Ground-state bootstrap of two coupled Kerr oscillators with one-photon driving

Bosonic modes a and b have, with no cut-off on the number of quanta,
  H = a†²a² + 2a†a − (a† + a) + b†²b² − 3b†b + 0.25(a†b + b†a) + 0.5a†b†ab.
Bound its lowest eigenvalue E₀ on both sides.

Bounds, including derived ones, are rounded outwards (lower ones down, upper ones up). Widths and growth factors come from the printed numbers, and keep two significant digits.

Means are taken in a ground state, averaged over complex conjugation, so they are real. The equations of motion are
  [a, H] = 2a†a² + 0.5b†ab + 2a + 0.25b − 1
  [b, H] = 0.5a†ab + 2b†b² + 0.25a − 3b
Stationarity, ⟨[O, H]⟩ = 0, gives
  O = a: 2⟨a†a²⟩ + 0.5⟨b†ab⟩ + 2⟨a⟩ + 0.25⟨b⟩ − 1 = 0
  O = b: 0.5⟨a†ab⟩ + 2⟨b†b²⟩ + 0.25⟨a⟩ − 3⟨b⟩ = 0
  O = a²: 4⟨a†a³⟩ + ⟨b†a²b⟩ + 6⟨a²⟩ + 0.5⟨ab⟩ − 2⟨a⟩ = 0
  O = a†b: −1.5⟨a†b†a²⟩ + 1.5⟨b†²ab⟩ + 0.25⟨a†a⟩ − 5⟨b†a⟩ − 0.25⟨b†b⟩ + ⟨b⟩ = 0
  O = ab: 2.5⟨a†a²b⟩ + 2.5⟨b†ab²⟩ + 0.25⟨a²⟩ − 0.5⟨ab⟩ + 0.25⟨b²⟩ − ⟨b⟩ = 0
No operator lowers the ground energy, so ⟨O†[H, O]⟩ ≥ 0:
  O = a: −2⟨a†²a²⟩ − 0.5⟨a†b†ab⟩ − 2⟨a†a⟩ − 0.25⟨b†a⟩ + ⟨a⟩ ≥ 0
  O = a†: 2⟨a†²a²⟩ + 0.5⟨a†b†ab⟩ + 6⟨a†a⟩ + 0.25⟨b†a⟩ + 0.5⟨b†b⟩ − ⟨a⟩ + 2 ≥ 0
  O = b: −0.5⟨a†b†ab⟩ − 2⟨b†²b²⟩ − 0.25⟨b†a⟩ + 3⟨b†b⟩ ≥ 0
  O = b†: 0.5⟨a†b†ab⟩ + 2⟨b†²b²⟩ + 0.5⟨a†a⟩ + 0.25⟨b†a⟩ + ⟨b†b⟩ − 3 ≥ 0
  O = a†a: −0.25⟨b†a⟩ + ⟨a⟩ ≥ 0
  O = a†b: 1.5⟨a†²b†a²b⟩ − 1.5⟨a†b†²ab²⟩ − 0.25⟨a†b†a²⟩ + 8⟨a†b†ab⟩ + 0.25⟨b†²ab⟩ − 1.5⟨b†²b²⟩ − ⟨b†ab⟩ − 0.25⟨b†a⟩ + 5⟨b†b⟩ ≥ 0

For a short certificate, H equals −4.47 + v†Gv, where the positive pivots of G's Gaussian elimination show that it is a sum of squares:
  v = (b†b, a†a, b, a, b†, a†, 1), G = [1, 0.25, −0.06401, 0.0314, 0.06401, −0.0314, −2.024; 0.25, 1, 0.01426, 0.3103, −0.01426, −0.3103, −0.651; −0.06401, 0.01426, 0.03876, 0.2422, 0, 0.00276, 0.0576; 0.0314, 0.3103, 0.2422, 2.1961, −0.00276, 0, −0.768; 0.06401, −0.01426, 0, −0.00276, 0.00924, 0.0078, −0.12161; −0.0314, −0.3103, 0.00276, 0, 0.0078, 0.1059, 0.0783; −2.024, −0.651, 0.0576, −0.768, −0.12161, 0.0783, 4.35486], pivots ≈ 1.0, 0.94, 0.034, 0.47, 0.0014, 0.0027, 0.023
So E₀ ≥ −4.47.

By themselves, squares O†O with O above degree 2 add nothing, since their leading terms can't cancel. They count in the rows that impose both ⟨O†O⟩ ≥ 0 and ⟨O†[H, O]⟩ ≥ 0. The table has the least and greatest ⟨H⟩ that the constraints allow, for all O up to a degree, from exactly checked semidefinite duals. The width between them is relative to 1.56, the best upper bound's gain over the best coherent state, whose energy is about −2.831.

constraints | free moments | lower | upper | width | seconds
squares only | 37 | −4.3943 | none | — | 0.05
both, degree 2 | 51 | −4.39231 | −2.09 | 1.5 | 0.1
both, degree 3 | 120 | −4.39154602 | −4.25 | 0.091 | 2
both, degree 4 | 228 | −4.39154601 | −4.39154600 | 6.4×10⁻⁹ | 42

A trial state with 30 oscillator states a mode gives E₀ ≤ −4.39154600. With constraints left out at degree 3, each bound's distance from the opposite end of the best interval, [−4.39154601, −4.39154600], grows by the factor in brackets:

restriction | lower | upper
O above degree 2 only annihilates | −4.39171 (×8200) | −3.81 (×4.1)
O above degree 2 has at most one creation operator | −4.391561 (×750) | −4.09 (×2.1)
no O above degree 2 mixes modes | −4.39178 (×12000) | −3.97 (×3.0)
⟨O†[H, O]⟩ ≥ 0 only to degree 2, stationarity kept | −4.39154682 (×41) | −4.10 (×2.1)
⟨O†O⟩ only to degree 2 | −4.391602 (×2800) | −4.25 (×1.0)

With ⟨H⟩ at most the trial state's energy, the constraints bound other means, beside uncertified values.

mean of | certified at degree 3 | an optimum with squares only
a†a | [0.12824, 0.12825] | 0.13
b†b | [1.99201, 1.99202] | 1.98
a†²a² | [0.01090, 0.01091] | 0.011
a† + a | [0.68885, 0.68886] | 0.70
a†² + a² | [0.18010, 0.18011] | 0.18
a†b + b†a | [−0.52425, −0.52424] | −0.55
a†b† + ab | [−0.23058, −0.23057] | −0.22
a†b†ab | [0.23911, 0.23912] | 0.24

The best coherent state, rounded to a = 0.4 and b = −1.2, gives E₀ ≤ −2.825. On the Fock states |0, 1⟩, |0, 2⟩, |0, 3⟩, |1, 1⟩, |1, 2⟩,
  H = [−3, 0, 0, −1, 0; 0, −4, 0, 0.25√2, −1; 0, 0, −3, 0, 0.25√3; −1, 0.25√2, 0, −0.5, 0; 0, −1, 0.25√3, 0, −1],
and the vector (−0.08, 1, −0.1, −0.11, 0.31) gives E₀ ≤ −4.351. The ratio ⟨a†²a²⟩/⟨a†a⟩² is in [0.6626, 0.6635], so the number distribution is narrower than Poisson's. The variance of a + a† is in [0.9620, 0.9621], below the vacuum's 1. The covariance of a†a and b†b is negative, in [−0.01637, −0.01633].